Delsarte–Yudin bounds for 66 particles on the sphere S¹⁰ with the long-range repulsion −√r

N = 66 classical particles lie on the unit sphere in ℝ¹¹, and r is the chord between two. The energy E sums −√r over all 2145 pairs, and E₀ is its minimum.

Bounds are rounded outwards (lower ones down, upper ones up). Gaps come from the printed bounds, and shares of the gap are rounded so that they add up.

With t = x·y = 1 − r²/2, a pair has f(t) = −(2 − 2t)^(1/4). The zonal polynomials of S¹⁰ are P₁ = t, P₂ = (11t² − 1)/10, P₃ = (13t³ − 3t)/10, P₄ = (65t⁴ − 26t² + 1)/40, … By the addition theorem, each structure factor S_k = 1 + (1/33) Σ_pairs P_k(t) is a sum of squares. For h = Σ c_k P_k,
E = 2178 c₀ − 33 h(1) + Σ_pairs (f − h) + 33 Σ_(k≥1) c_k S_k,
so E₀ ≥ 2178 c₀ − 33 h(1) if h ≤ f and c₁, c₂, … ≥ 0.

Where should h touch f? The uniform moments are ⟨t^j⟩ = 0, 1/11, 0, 3/143, … If S₁ to S_m vanished, a particle's 65 partners would have Σ t^j = 66⟨t^j⟩ − 1 = −1, 5, −1, 5/13, … up to j = m. Rule m, the Gauss or Radau quadrature for these sums, puts w partners at each root t of a polynomial. As f's derivatives are nonnegative, its Hermite interpolant there is an h ≤ f. Each has c_k ≥ 0, and proves E₀ ≥ 33 Σ w f. The last column is the rule's own 1 + Σ w P_(m+1)(t), which no real configuration can make negative. All entries are calculated from the unrounded t and w.
m | polynomial | t (w) | f(t) | lower bound | S_(m+1)
1 | 65t + 1 | −0.015 (65) | −1.194 | −2560.7 | −5.5
2 | (t + 1)(16t − 1) | −1 (4.76), 1/16 (60.24) | −1.414, −1.170 | −2548.40 | −4.9
3 | 27t² + 5t − 2 | −0.380 (23.77), 0.195 (41.23) | −1.289, −1.126 | −2543.737 | 0.28
At m = 4 the rule needs w = −0.33 at t = −1. Rule 3 has S₅ = 1.7, S₆ = 1.4, S₇ = 0.61, S₈ = 0.87, S₉ = 1.2, and nothing negative up to k = 16, so by duality those degrees add nothing.

For an explicit h of degree 3, round the nodes to −0.4, −0.4, 0.2, 0.2 (doubled where h is tangent). Calculated unrounded and shown to 6 decimals, f's divided differences are
order 0: −1.293569, −1.293569, −1.124683, −1.124683
order 1: 0.230994, 0.281477, 0.351463
order 2: 0.084137, 0.116644
order 3: 0.054178
h = −1.293569 + 0.230994(t + 0.4) + 0.084137(t + 0.4)² + 0.054178(t + 0.4)²(t − 0.2)
= −1.189443 + 0.298304t + 0.116644t² + 0.054178t³
= −1.178839 + 0.310807 P₁ + 0.10604 P₂ + 0.041676 P₃.
Here f − h = (t + 0.4)²(t − 0.2)² f⁽⁴⁾(ξ)/24 ≥ 0, h(1) = −0.720316 and E₀ ≥ −2543.75.

The best of 449 numerical descents has, numerically, 66 inequivalent sites, with t from −0.544 to 0.338. Its verified energy gives −2543.737 ≤ E₀ ≤ −2543.571. Random positions average −2526.51, so the correlation energy (the amount that the upper bound saves) is 17.06. Relative to the correlation energy, the gap is 100% at degree 1, 28% at 2 and 0.97% at 3.

Of the remaining gap of 0.166, Σ (f − h) supplies 95.5% (all shares are uncertified, and from unrounded values). Here the trial's pairs are assigned to the relaxed optimum's nearest shell in t:
r | partners, relaxed | partners, trial | share of gap
1.269 | 41.2 | 41.7 | 60.4%
1.661 | 23.8 | 23.3 | 35.1%
The S_k supply 4.5%. Forbidding P_k at degree 3 adds the last column to the relative gap. A 0 means zero within the solvers' tolerance.
k | c_k | relaxed S_k | trial S_k | share of gap | loss
1 | 0.311 | 0 | 1.3×10⁻¹⁰ | under 0.1% | 1600%
2 | 0.106 | 0 | 0.00010 | 0.2% | 99%
3 | 0.0422 | 0 | 0.0050 | 4.3% | 27%

No slack term can exceed the gap, so a ground state has every r ≥ 0.35 (by interval bounds on the last f − h; the trial's least is 1.151) and S₁ ≤ 0.166/(33c₁) ≤ 0.017, or |Σx| ≤ 1.1.